Matching powers in a factorization for a sextic potential in five dimensions

(a) A particle in five dimensions has H = −∇² + V with V = 4r⁶ − 6r⁵ + 41r⁴/4 − 23r³/4 − 10r² + 9r (ħ²/2m = 1). E₀ is its lowest energy. Choose the factorization so as to cancel as much of V as possible. Does it give E₀ exactly?
(b) As in (a), with V = 4r⁶ − 6r⁵ + 41r⁴/4 − 5r³ − 10r² + 9r.

Bounds are rounded outwards (lower ones down, upper ones up). Gaps and percentages come from the rounded numbers as printed.

(a) The ground state has no node, so work among radial states. Here ∇²ψ = ψ″ + 4ψ′/r, with weight r⁴.

For real W(r), integrating ‖ψ′ + Wψ‖² by parts gives H = A†A + U, with A = d/dr + W and U = V + div W − W², where div W = W′ + 4W/r (it is enough to treat ψ that vanish near r = 0). As A†A ≥ 0, E₀ ≥ inf U, and a number lies under U if the difference can be written with no negative term. Take W = ar³ + br² + kr, and cancel the coefficients in U of
  r⁶: 4 − a² = 0, take a = 2
  r⁵: −2ab − 6 = −4b − 6 = 0, so b = −3/2
  r⁴: −2ak − b² + 41/4 = 8 − 4k = 0, so k = 2

With W = 2r³ − 3r²/2 + 2r,
  div W = 14r² − 9r + 10 and W² = 4r⁶ − 6r⁵ + 41r⁴/4 − 6r³ + 4r²
  U = r³/4 + 10
  U − 10 = r³/4 ≥ 0
so E₀ ≥ 10, though not with equality, as U isn't constant.

Upper bound. The mean energy of any trial state is at least E₀. The state ψ = e^(−a²r²/2) has ⟨rⁿ⁺²⟩/⟨rⁿ⟩ = (n + 5)/(2a²) and ⟨r⟩ = 8/(3√π·a), and kinetic energy 5a²/2. So ⟨H⟩ = 5a²/2 + 315/(2a⁶) − 192/(√π·a⁵) + 1435/(16a⁴) − 46/(√π·a³) − 25/a² + 24/(√π·a), which has a minimum near a = 1.75, and a = 5/3 gives E₀ ≤ 125/18 + 45927/6250 − 46656/(3125√π) + 23247/2000 − 1242/(125√π) − 9 + 72/(5√π) < 11.02.

So 10.00 ≤ E₀ ≤ 11.02, a gap of 10% of the zero-point energy. Numerically (uncertified) E₀ ≈ 10.237. On the same scale the lower bound misses it by 2.3%, and the upper by 7.6%.

(b) Take W = ar³ + br² + kr, and cancel the coefficients in U of
  r⁶: 4 − a² = 0, take a = 2
  r⁵: −2ab − 6 = −4b − 6 = 0, so b = −3/2
  r⁴: −2ak − b² + 41/4 = 8 − 4k = 0, so k = 2

With W = 2r³ − 3r²/2 + 2r,
  div W = 14r² − 9r + 10 and W² = 4r⁶ − 6r⁵ + 41r⁴/4 − 6r³ + 4r²
  U = r³ + 10
  U − 10 = r³ ≥ 0
so E₀ ≥ 10, though not with equality, as U isn't constant.

It pays to cancel less. For W = 13r³/8 + 9/8,
  div W = 91r²/8 + 9/(2r) and W² = 169r⁶/64 + 117r³/32 + 81/64
  U = 87r⁶/64 − 6r⁵ + 41r⁴/4 − 277r³/32 + 11r²/8 + 9r − 81/64 + 9/(2r)
  r(U − 21/2) = 87r⁷/64 − 6r⁶ + 41r⁵/4 − 277r⁴/32 + 11r³/8 + 9r² − 753r/64 + 9/2 = (r − 1)²[(r − 3/2)²(87r³/64 + 51r²/64 + 425r/256 + 6865/6144) + (8303/6144)(r − 39/38)²] + (r − 3/4)² ≥ 0
so E₀ ≥ 21/2 = 10.5.

Upper bound. The state ψ = e^(−a²r²/2) has ⟨rⁿ⁺²⟩/⟨rⁿ⟩ = (n + 5)/(2a²) and ⟨r⟩ = 8/(3√π·a), and kinetic energy 5a²/2. So ⟨H⟩ = 5a²/2 + 315/(2a⁶) − 192/(√π·a⁵) + 1435/(16a⁴) − 40/(√π·a³) − 25/a² + 24/(√π·a), which has a minimum near a = 1.77, and a = 7/4 gives E₀ ≤ 245/32 + 92160/16807 − 196608/(16807√π) + 3280/343 − 2560/(343√π) − 400/49 + 96/(7√π) < 11.47.

So 10.50 ≤ E₀ ≤ 11.47, a gap of 8.9% of the zero-point energy. Numerically (uncertified) E₀ ≈ 10.927. On the same scale the lower bounds 10.00 and 10.50 miss it by 8.5% and 3.9%, and the upper by 5.0%.